How densely can fermions fill a Landau level with some angular momenta forbidden?

Spinless fermions occupy one Landau level of the infinite plane, with magnetic length 1, and m is a pair's relative angular momentum. We bound the greatest filling ν, in particles per flux quantum, at which (a) no pair has m = 9; (b) no pair has m = 1, 3 or 5; (c) no pair has m = 1, 3, 5 or 9.

Ceilings on ν are rounded up, and ratios come from the printed numbers.

The guiding centres Rⱼ have a structure factor s = ⟨|Σⱼ exp(ik·Rⱼ)|²⟩/N ≥ 0, averaged over angles and without the mean density's peak. Write x = k² and [f] = ∫s f exp(−x/2) dx. A particle has on average aₘ = 2ν − 2(−1)ᵐ + [Lₘ] ≥ 0 partners of relative angular momentum m, with Laguerre's Lₘ(x). The statistics make aₘ = 0 for even m. A nonnegative function has a nonnegative moment, and adding amplitudes until only ν is left caps ν. Interval arithmetic proves each inequality for all x ≥ 0.

Those are the pair constraints. For three-fermion operators O, ⟨O†O + OO†⟩ ≥ 0 gives matrix conditions on the same unknowns. T2 is for a pair with odd m and a hole with angular momentum j about it, up to some m + j. Its diagonal is aₘ/4 + [ψ] ≥ 1, where ψ = 2(i!/(i + l)!) xˡ Lᵢ⁽ˡ⁾(x)² exp(−x/2), i = min(m, j) and l = |m − j|.

(a) a₉ = 0. Laughlin's Π(zᵢ − zⱼ)¹¹ reaches ν = 1/11.
W = 0.25L₀ + 0.152L₂ + 0.128L₄ + 0.121L₆ + 0.11L₈ + 0.159L₉ + 0.079L₁₀ = 0.999 − 4.643x + 15.094x²/2 − 31.928x³/6 + 46.267x⁴/24 − 46.828x⁵/120 + 33.147x⁶/720 − 16.084x⁷/5040 + 5.096x⁸/40320 − 0.949x⁹/362880 + 0.079x¹⁰/3628800 ≥ 0

x | 0.6 | 1 | 2 | 3 | 4 | 7.7 | 10 | 15
W | 0.002 | 0.162 | 0.256 | 0.003 | 0.434 | 0.018 | 8.723 | 6.539

So 0 ≤ [W] = 1.362 − 1.998ν, and ν ≤ 0.6817.

(b) a₁ = a₃ = a₅ = 0. Laughlin's Π(zᵢ − zⱼ)⁷ reaches ν = 1/7. Use T2 for m = 3 and j = 3, with ψ = 2(1 − 3x + (3/2)x² − (1/6)x³)² exp(−x/2).
W = 0.373L₀ + 0.23L₁ + 0.17L₂ + 0.09775L₃ + 0.074L₄ + 0.04L₅ + 0.016L₆ − 0.041ψ = 1.00075 − 1.45525x + 1.54725x²/2 − 1.11375x³/6 + 0.514x⁴/24 − 0.136x⁵/120 + 0.016x⁶/720 − 0.041ψ ≥ 0

x | 0.5 | 1 | 1.8 | 4 | 5.8 | 8.1 | 15
W | 0.443 | 0.132 | 0.001 | 0.030 | 0.00008 | 0.014 | 0.190

So 0 ≤ [W] + 0.041(a₃/4 + [ψ] − 1) = 0.4895 − 2.0015ν, and ν ≤ 0.2446.

(c) a₁ = a₃ = a₅ = a₉ = 0. Laughlin's Π(zᵢ − zⱼ)¹¹ reaches ν = 1/11.
W = 0.369L₀ + 0.226L₁ + 0.169L₂ + 0.109L₃ + 0.074L₄ + 0.039L₅ + 0.017L₆ − 0.002L₈ − 0.001L₉ = 1 − 1.459x + 1.493x²/2 − 0.939x³/6 + 0.258x⁴/24 + 0.097x⁵/120 − 0.123x⁶/720 + 0.052x⁷/5040 − 0.011x⁸/40320 + 0.001x⁹/362880 ≥ 0

x | 0.5 | 1 | 1.9 | 4 | 6.6 | 10 | 15.5
W | 0.438 | 0.142 | 0.002 | 0.124 | 0.007 | 0.709 | 0.677

So 0 ≤ [W] = 0.508 − 2ν, and ν ≤ 0.2540.

Optimized ceilings on ν follow, first from the pair constraints up to a given m, and last with one group of them left out.

Constraints | (a) | (b) | (c) | Time
m ≤ 5 | – | 0.3334 | – | 0.02 s
m ≤ 7 | – | 0.2501 | – | 0.02 s
m ≤ 9 | 1.0001 | – | 0.2501 | 0.03 s
m ≤ 11 | 0.6795 | 0.2439 | 0.2439 | 0.03 s
m ≤ 15 | 0.6708 | 0.2391 | 0.2390 | 0.04 s
m ≤ 19 | 0.6691 | 0.2377 | 0.2367 | 0.06 s
pairs and T2 to 4 | 0.6691 | 0.2377 | 0.2367 | 0.07 s
pairs and T2 to 10 | 0.6018 | 0.2240 | 0.2236 | 0.2 s
pairs and T2 to 16 | 0.4279 | 0.2041 | 0.1952 | 1 s
m ≤ 19 without aₘ ≥ 0 | 0.6691 | 0.2428 | 0.2415 | –

So the greatest filling lies (a) between 1/11 and 0.4279, a ratio of 4.71; (b) between 1/7 and 0.2041, a ratio of 1.43; (c) between 1/11 and 0.1952, a ratio of 2.15. With pair constraints alone, the relaxations' optima begin with these uncertified amplitudes, where 0 means under 0.0005:

m | 1 | 3 | 5 | 7 | 9 | 11
(a) aₘ | 2.40 | 2.73 | 2.98 | 3.12 | 0 | 3.12
(b) aₘ | 0 | 0 | 0 | 5.51 | 0.51 | 0
(c) aₘ | 0 | 0 | 0 | 5.54 | 0 | 0.70